Two qubits with antisymmetric exchange, and one mode with anisotropic coupling

With Pauli matrices X, Y, Z and an untruncated oscillator a, in units of a's quantum,
H = 0.25Z₁ + 0.5Z₂ + X₁Z₂ − Z₁X₂ + a†a + [(0.4(X₁ − X₂) + 0.2i(Y₁ − Y₂))a† + h.c.].
Bound the ground energy E from below, by sums of squares and by constraints on the ground state's moments.

Bounds are rounded outwards (lower ones down, upper ones up). Gaps and percentages come from the printed numbers.

H is real. A Ritz state with up to 8 quanta gives E ≤ −2.35696982, which is S ≈ 0.208 below the uncoupled level at −2.149. Dropping the square A†A with A = 0.4(X₁ − X₂) + 0.2i(Y₁ − Y₂) + a leaves −0.4 + 0.41Z₁ + 0.66Z₂ + 0.32X₁X₂ + X₁Z₂ − Z₁X₂ + 0.08Y₁Y₂, so E ≥ −2.7621, a gap of 1.9 S.

Any other squares A†A may be dropped too, if what remains acts on the qubits alone. Letting A combine a, a† and qubit operators of the same symmetry gives −2.3609, closing 99% of that gap. Further terms in A, the best pair first, with the runners-up in brackets:
Z₂a and Z₂a†: −2.35748, 99.9% closed (in their place, the pair with Z₁a would reach about −2.35763 and that with X₁Z₂a −2.35799).

Pruned and rounded, such a certificate is H = R + Σ Qᵢⱼvᵢ†vⱼ, with Q positive semidefinite and given by its lower triangle:
v = (X₁, iY₁, X₂, iY₂, X₁X₂, iX₁Y₂, iY₁X₂, Z₁X₂, a, a†),
Q = [0.178; −0.005, 0.145; −0.146, 0.07, 0.215; 0.032, −0.088, 0.007, 0.15; −0.047, 0.259, 0.08, −0.259, 0.575; 0.085, −0.159, −0.192, 0.052, −0.243, 0.255; 0.117, −0.078, −0.079, 0.129, −0.231, 0.097, 0.162; −0.011, 0.073, 0.026, −0.066, 0.154, −0.071, −0.059, 0.044; 0.35, 0.098, −0.328, −0.11, 0.215, 0.121, 0.1, 0.058, 0.909; 0.05, −0.102, −0.072, 0.09, −0.215, 0.121, 0.1, −0.058, 0, 0.091].
Expanding reproduces H's terms with oscillators, here up to adjoints:
X₁a: 0.35 + 0.05 = 0.4
iY₁a: −0.098 − 0.102 = −0.2
X₂a: −0.328 − 0.072 = −0.4
iY₂a: 0.11 + 0.09 = 0.2
a†a: 0.909 + 0.091 = 1
X₁X₂a: 0.215 − 0.215 = 0
iX₁Y₂a: −0.121 + 0.121 = 0
iY₁X₂a: −0.1 + 0.1 = 0
Z₁X₂a: 0.058 − 0.058 = 0
What remains is R = −1.815 − 0.146X₁ − 0.274Z₁ + 0.25X₂ + 0.028Z₂ + 0.146X₁X₂ + 0.098X₁Z₂ + 0.176Y₁Y₂ − 0.248Z₁X₂ − 0.326Z₁Z₂, whose lowest eigenvalue gives E ≥ −2.39. This short version closes 92% of the first gap.

Allowing every A that is linear in the oscillator is the same as minimizing ⟨H⟩ over moments of degree 2 with all ⟨A†A⟩ ≥ 0, and gives −2.3569713. An eigenstate also has ⟨[H, O]⟩ = 0.
A ground state has ⟨O†[H, O]⟩ ≥ 0 as well, since O cannot lower its energy. One case limits the fourth moment:
O = a²: ⟨0.8(X₁a†²a − X₂a†²a) + 0.4i(Y₁a†²a − Y₂a†²a) + 2a†²a²⟩ ≤ 0.

In the table O runs over the products whose commutator fits the degree, and ⟨Oᵢ†[H, Oⱼ]⟩ is a positive matrix.
constraints | moments | lower bound | gap/S | time
degree 2: squares | 51 | −2.3569713 | 7.1e-6 | 10 ms
and [H, O] | 51 | −2.35697040 | 2.8e-6 | 20 ms
and O†[H, O] | 51 | −2.35697036 | 2.6e-6 | 50 ms
degree 4: squares alone | 125 | −2.3569713 | 7.1e-6 | 40 ms
and O†[H, O] for O = a² | 125 | −2.35697032 | 2.4e-6 | 50 ms
and [H, O] | 125 | −2.35696998 | 7.7e-7 | 60 ms
and O†[H, O] | 125 | −2.35696983* | 4.8e-8 | 0.2 s
*Proved, but the solver was too inaccurate to tell whether these constraints give more.
Squares of degree 4 alone gain nothing, as their quartic terms cannot cancel. The solver's residuals are bounded with the ground state's ‖aᵏψ‖ ≤ 1.2ᵏ, which follows from taking those powers for O. Maximizing ⟨H⟩ under the last row's constraints gives E ≤ −2.3569698 with no trial state.

With ⟨H⟩ held below the Ritz bound, the sixth row encloses these moments of the equal mixture of ground states:
moment | first row's optimum (uncertified) | proved
⟨Z₁⟩ | −0.349 | [−0.3486, −0.3485]
⟨Z₂⟩ | −0.521 | [−0.5210, −0.5209]
⟨X₁Z₂⟩ | −0.888 | [−0.8884, −0.8883]
⟨Z₁X₂⟩ | 0.798 | [0.7975, 0.7976]
⟨X₁a⟩ | −0.283 | [−0.2828, −0.2827]
⟨iY₁a⟩ | 0.080 | [0.0795, 0.0796]
⟨X₂a⟩ | 0.237 | [0.2369, 0.2370]
⟨iY₂a⟩ | −0.096 | [−0.0959, −0.0958]
⟨a²⟩ | 0.173 | [0.1728, 0.1729]